A wire network of eight cells at flux 3/10 per square

· 1 2 ·
3 4 5 6
3 7 7 7
8 7 7 ·

Equal digits mark the unit squares of one cell, and thin wires follow the cells' outlines. With f = 3/10 flux quanta per square, bound the lowest eigenvalue λ of (−i d/ds − a)², where a is the vector potential along a wire and junctions are Kirchhoff. In a superconductor, λ sets the Little–Parks shift of Tc.

Bounds are rounded outwards (lower ones down, upper ones up). Percentages come from the printed bounds.

From the picture's lower left corner, the junctions are at A(2, 4), B(1, 3), C(2, 3), D(3, 3), E(1, 2), F(2, 2), G(3, 2), H(4, 2), I(0, 1), J(1, 1), K(1, 0). A ring of length P whose flux is δ from an integer costs at least (2πδ/P)². Share out each wire's kinetic energy among rings:

cells enclosed | wires | P | flux | level | share | share×level ≥
1 | AB AC BC | 4 | 3/10 | 9π²/400 | 1/10 | 0.0222
2 | AC AD CD | 4 | 3/10 | 9π²/400 | 1/10 | 0.0222
3 | BE BI EJ IJ | 6 | 3/5 | 4π²/225 | 2/5 | 0.0701
4 | BC BE CF EF | 4 | 3/10 | 9π²/400 | 1/10 | 0.0222
5 | CD CF DG FG | 4 | 3/10 | 9π²/400 | 1/10 | 0.0222
6 | DG DH GH | 4 | 3/10 | 9π²/400 | 3/10 | 0.0666
7 | EF EJ FG GH HK JK | 10 | 3/2 | π²/100 | 3/5 | 0.0592
8 | IJ IK JK | 4 | 3/10 | 9π²/400 | 3/10 | 0.0666
1, 2 | AB AD BC CD | 6 | 3/5 | 4π²/225 | 1/5 | 0.0350
1, 4 | AB AC BE CF EF | 6 | 3/5 | 4π²/225 | 1/10 | 0.0175
2, 5 | AC AD CF DG FG | 6 | 3/5 | 4π²/225 | 1/10 | 0.0175
3, 7, 8 | BE BI EF FG GH HK IK | 14 | 12/5 | 4π²/1225 | 1/10 | 0.0032
1, 3, 4, 5, 6, 7, 8 | AB AC BI CD DH HK IK | 16 | 18/5 | π²/400 | 3/10 | 0.0074

No wire's shares may exceed 1 in all, and each wire collects share×level from every ring through it. The phase θ is for later.

wire | cells beside it | ℓ | θ = 2πf∫x dy | share used | cost per probability
AB | 1 | 2 | −3π/5 | 7/10 | 0.0222 + 0.0350 + 0.0175 + 0.0074 = 0.0821
AC | 1, 2 | 1 | −6π/5 | 7/10 | 0.0222 + 0.0222 + 0.0175 + 0.0175 + 0.0074 = 0.0868
AD | 2 | 2 | −9π/5 | 2/5 | 0.0222 + 0.0350 + 0.0175 = 0.0747
BC | 1, 4 | 1 | 0 | 2/5 | 0.0222 + 0.0222 + 0.0350 = 0.0794
BE | 3, 4 | 1 | −3π/5 | 7/10 | 0.0701 + 0.0222 + 0.0175 + 0.0032 = 0.1130
BI | 3 | 3 | 0 | 4/5 | 0.0701 + 0.0032 + 0.0074 = 0.0807
CD | 2, 5 | 1 | 0 | 7/10 | 0.0222 + 0.0222 + 0.0350 + 0.0074 = 0.0868
CF | 4, 5 | 1 | −6π/5 | 2/5 | 0.0222 + 0.0222 + 0.0175 + 0.0175 = 0.0794
DG | 5, 6 | 1 | −9π/5 | 1/2 | 0.0222 + 0.0666 + 0.0175 = 0.1063
DH | 6 | 2 | −12π/5 | 3/5 | 0.0666 + 0.0074 = 0.0740
EF | 4, 7 | 1 | 0 | 9/10 | 0.0222 + 0.0592 + 0.0175 + 0.0032 = 0.1021
EJ | 3, 7 | 1 | −3π/5 | 1 | 0.0701 + 0.0592 = 0.1293
FG | 5, 7 | 1 | 0 | 9/10 | 0.0222 + 0.0592 + 0.0175 + 0.0032 = 0.1021
GH | 6, 7 | 1 | 0 | 1 | 0.0666 + 0.0592 + 0.0032 = 0.1290
HK | 7 | 5 | −21π/5 | 1 | 0.0592 + 0.0032 + 0.0074 = 0.0698
IJ | 3, 8 | 1 | 0 | 7/10 | 0.0701 + 0.0666 = 0.1367
IK | 8 | 2 | 0 | 7/10 | 0.0666 + 0.0032 + 0.0074 = 0.0772
JK | 7, 8 | 1 | −3π/5 | 9/10 | 0.0592 + 0.0666 = 0.1258

The cheapest wire bounds the whole, so λ ≥ 0.0698, set by HK. From above, London's trial state has constant modulus. If its phase winds (0, 0, 1, 0, 1, 0, 1, 0) times around the cells, its loop currents 2πj obey Kirchhoff's equations, with lengths as resistances and winding − flux as the source:

4j₁ − j₂ − j₄ = −3/10
−j₁ + 4j₂ − j₅ = −3/10
6j₃ − j₄ − j₇ − j₈ = 1 − 3/5
−j₁ − j₃ + 4j₄ − j₅ − j₇ = −3/10
−j₂ − j₄ + 4j₅ − j₆ − j₇ = 1 − 3/10
−j₅ + 4j₆ − j₇ = −3/10
−j₃ − j₄ − j₅ − j₆ + 10j₇ − j₈ = 1 − 3/2
−j₃ − j₇ + 4j₈ = −3/10

Thus j ≈ (−0.1162, −0.0784, 0.0284, −0.0863, 0.1026, −0.0644, −0.0603, −0.0830), and Σj×(right side) ≈ 0.2418. Times 4π², over the total length 28, this gives λ ≤ 0.3410. The windings (0, 1, 1, 0, 0, 0, 2, 0) give the next-lowest value, 0.3417.

Solving on each wire gives an exact count. The levels below k² number Σ⌊kℓ/π⌋ plus the negative pivots of the Hermitian matrix with diagonal Σ cot kℓ and off-diagonals −Σexp(iθ)/sin kℓ.

Here every kℓ is below π, so only the pivots count.

k | pivots, A to K | count
0.4006 | 4.30, 5.63, 6.86, 5.44, 5.73, 5.05, 4.80, 1.34, 3.41, 4.01, 0.0015 | 0
0.4007 | 4.30, 5.63, 6.86, 5.44, 5.73, 5.05, 4.80, 1.33, 3.41, 4.01, −0.0013 | 1

The count gives 0.160480 ≤ λ ≤ 0.160561. The rings reach 43% of that upper bound, and London's exceeds it by 112%.

The three methods at this and other fields:

flux f | rings' bound, best shares | λ | London's bound | windings
1/16 | 0.0305 | 0.0529 to 0.0530 | 0.0640 | (0, 0, 0, 0, 0, 0, 0, 0)
1/8 | 0.0463 | 0.0825 to 0.0826 | 0.0946 | (0, 0, 0, 0, 0, 0, 1, 0)
3/16 | 0.0593 | 0.119 to 0.120 | 0.204 | (0, 0, 1, 0, 0, 0, 1, 0)
1/4 | 0.0649 | 0.147 to 0.148 | 0.302 | (0, 0, 1, 0, 1, 0, 1, 0)
3/10 | 0.0725 | 0.160480 to 0.160561 | 0.341 | (0, 0, 1, 0, 1, 0, 1, 0)
3/8 | 0.0385 | 0.165 to 0.166 | 0.356 | (1, 0, 1, 0, 1, 0, 2, 0)
1/2 | 0.0798 | 0.192 to 0.193 | 0.406 | (0, 1, 1, 1, 0, 1, 2, 1)